Four particles on a line with contact forces, of masses 1, 1, 2 and ∞

In the 1D continuum (ħ = 1), four particles with masses 1, 1, 2 and ∞ have
H = p₁²/2 + p₂²/2 + p₃²/4 + δ(x₁₃) − 2δ(x₁₄) + δ(x₂₃) − 2δ(x₂₄) − 2δ(x₃₄).
E is the bottom of the spectrum, with particle 4 fixed, with no exchange symmetry imposed. Here xᵢⱼ = xᵢ − xⱼ.

Final and intermediate bounds are rounded outwards (lower ones down, upper ones up). Percentage gaps come from the printed bounds.

1. Pairs. If the momentum k is conjugate to a separation x, the lowest level of ak² − gδ(x) is −g²/(4a). A sum of such terms is at least the sum of their minima, and repulsions can be dropped. If each particle splits its kinetic energy equally among its attractive pairs, they get a = 1/2, 1/2, 1/4, and E ≥ −(2·4/(1/2) + 4/(1/4))/4 = −8.

2. Local energy. The kinks of ψ = exp(−(2/3)(−|x₁₃| + 3|x₁₄| − |x₂₃| + 3|x₂₄| + 6|x₃₄|)) cancel every δ. With the particles in a given order, ψ decays along each gap at a rate that sums the coefficients across it. Let Q = Σ (change of rate at a particle)²/(its mass). With rates in units of 2/3, Hψ/ψ = −(2/9)Q. Up to symmetry the orders are
1234: rates 2, 4, 12; Q = 2² + 2² + 8²/2 = 40
1243: rates 2, 4, 4; Q = 2² + 2² + 4²/2 = 16
1324: rates 2, 8, 12; Q = 2² + 6²/2 + 4² = 38
1342: rates 2, 8, 2; Q = 2² + 6²/2 + 2² = 26
1423: rates 2, 8, 4; Q = 2² + 4² + 4²/2 = 28
3124: rates 4, 8, 12; Q = 4²/2 + 4² + 4² = 40
By Barta's inequality a worst order, 1234, gives E ≥ −(2/9)·40 = −80/9 ≥ −8.889.

3. The same ψ as a trial state. An order's weight is its relative multiplicity (1 unless marked) over the product of its rates:
Σ weights = 1/96 + 1/32 + 1/192 + 1/32 + 1/64 + 1/384 = 37/384 ≤ 0.096355,
Σ weights·Q = 40/96 + 16/32 + 38/192 + 26/32 + 28/64 + 40/384 = 79/32 ≥ 2.4687,
so E ≤ −(2/9)·2.4687/0.096355 ≤ −5.693.

Result: −8 ≤ E ≤ −5.693. Relative to the trial state's total binding, 5.693, the gaps are 40.5% (equal shares) and 56.1% (local energy). Orders equivalent to 1234 hold 10.8% of ψ², and those equivalent to 1243, with the joint largest weight, hold 32.4%.

The same argument bounds each pair of fragments. Their largest Q (0 for one without attraction) add up to one of these values, each shown for one split:
234 and 1: 2² + 7²/2 = 57/2
124 and 3: 3² + 3² = 18
123 and 4: 0
24 and 13: 3² = 9
So the break-up threshold is at least −(2/9)·(57/2) ≥ −6.334, which is too low for −5.693 to prove binding.

Second case. Four particles with masses 1, 1, 2 and ∞ have
H = p₁²/2 + p₂²/2 + p₃²/4 − 6δ(x₁₂) − 2δ(x₁₄) − 2δ(x₂₄) − δ(x₃₄).

1. Pairs. If each particle splits its kinetic energy equally among its attractive pairs, they get a = 1/2, 1/4, 1/4, 1/4, and E ≥ −(36/(1/2) + 2·4/(1/4) + 1/(1/4))/4 = −27.

2. Local energy. The kinks of ψ = exp(−(3|x₁₂| + 2|x₁₄| + 2|x₂₄| + 2|x₃₄|)) cancel every δ. With rates in units of 1, Hψ/ψ = −(1/2)Q. Up to symmetry the orders are
1234: rates 5, 4, 6; Q = 5² + 1² + 2²/2 = 28
1243: rates 5, 4, 2; Q = 5² + 1² + 2²/2 = 28
1324: rates 5, 7, 6; Q = 5² + 2²/2 + 1² = 28
1342: rates 5, 7, 5; Q = 5² + 2²/2 + 5² = 52
1423: rates 5, 7, 2; Q = 5² + 5² + 2²/2 = 52
3124: rates 2, 7, 6; Q = 2²/2 + 5² + 1² = 28
By Barta's inequality a worst order, 1342, gives E ≥ −(1/2)·52 = −26.

3. The same ψ as a trial state.
Σ weights = 1/120 + 1/40 + 1/210 + 1/175 + 1/70 + 1/84 = 0.07,
Σ weights·Q = 28/120 + 28/40 + 28/210 + 52/175 + 52/70 + 28/84 = 2.44,
so E ≤ −(1/2)·2.44/0.07 = −122/7 ≤ −17.42.

Result: −26 ≤ E ≤ −17.42. Relative to the trial state's total binding, 17.42, the gaps are 55.0% (equal shares) and 49.3% (local energy). Orders equivalent to 1342 hold 8.2% of ψ², and those equivalent to 1243, with the largest weight, hold 35.7%.

The same argument bounds each pair of fragments. Their largest Q add up to one of these values, each shown for one split:
234 and 1: 2² + 2²/2 = 6
124 and 3: 5² + 5² = 50
123 and 4: 3² + 3² = 18
34 and 12: 2²/2 + 3² + 3² = 20
24 and 13: 2² = 4
So the break-up threshold is at least −(1/2)·50 = −25, which is too low for −17.42 to prove binding.

Third case. Four particles with masses 1, 1, 2 and ∞ have
H = p₁²/2 + p₂²/2 + p₃²/4 − 6δ(x₁₂) − 2δ(x₁₃) − δ(x₁₄) − 2δ(x₂₃) − δ(x₂₄).

1. Pairs. If each particle splits its kinetic energy equally among its attractive pairs, they get a = 1/3, 7/24, 1/6, 7/24, 1/6, and E ≥ −(36/(1/3) + 2·4/(7/24) + 2/(1/6))/4 = −258/7 ≥ −36.86.

2. Local energy. The kinks of ψ = exp(−(1/3)(9|x₁₂| + 4|x₁₃| + 3|x₁₄| + 4|x₂₃| + 3|x₂₄|)) cancel every δ. With rates in units of 1/3, Hψ/ψ = −(1/18)Q. Up to symmetry the orders are
1234: rates 16, 14, 6; Q = 16² + 2² + 8²/2 = 292
1243: rates 16, 14, 8; Q = 16² + 2² + 8²/2 = 292
1324: rates 16, 16, 6; Q = 16² + 10² = 356
1342: rates 16, 16, 16; Q = 16² + 16² = 512
1423: rates 16, 16, 8; Q = 16² + 8² + 8²/2 = 352
3124: rates 8, 16, 6; Q = 8²/2 + 8² + 10² = 196
By Barta's inequality the worst order, 1342, gives E ≥ −(1/18)·512 = −256/9 ≥ −28.45.

3. The same ψ as a trial state.
Σ weights = 1/1344 + 1/1792 + 1/1536 + 1/4096 + 1/2048 + 1/768 = 49/12288 ≤ 0.0039877,
Σ weights·Q = 292/1344 + 292/1792 + 356/1536 + 512/4096 + 352/2048 + 196/768 = 149/128 ≥ 1.1640,
so E ≤ −(1/18)·1.1640/0.0039877 ≤ −16.21.

Result: −28.45 ≤ E ≤ −16.21. Relative to the trial state's total binding, 16.21, the gaps are 127% (equal shares) and 75.5% (local energy). Orders equivalent to 1342 hold 6.1% of ψ², and those equivalent to 3124, with the largest weight, hold 32.7%.

The same argument bounds each pair of fragments. Their largest Q add up to one of these values, each shown for one split:
234 and 1: 7² + 4²/2 = 57
124 and 3: 12² + 12² = 288
123 and 4: 13² + 13² = 338
34 and 12: 9² + 9² = 162
24 and 13: 3² + 4² + 4²/2 = 33
So the break-up threshold is at least −(1/18)·338 ≥ −18.78, which is too low for −16.21 to prove binding.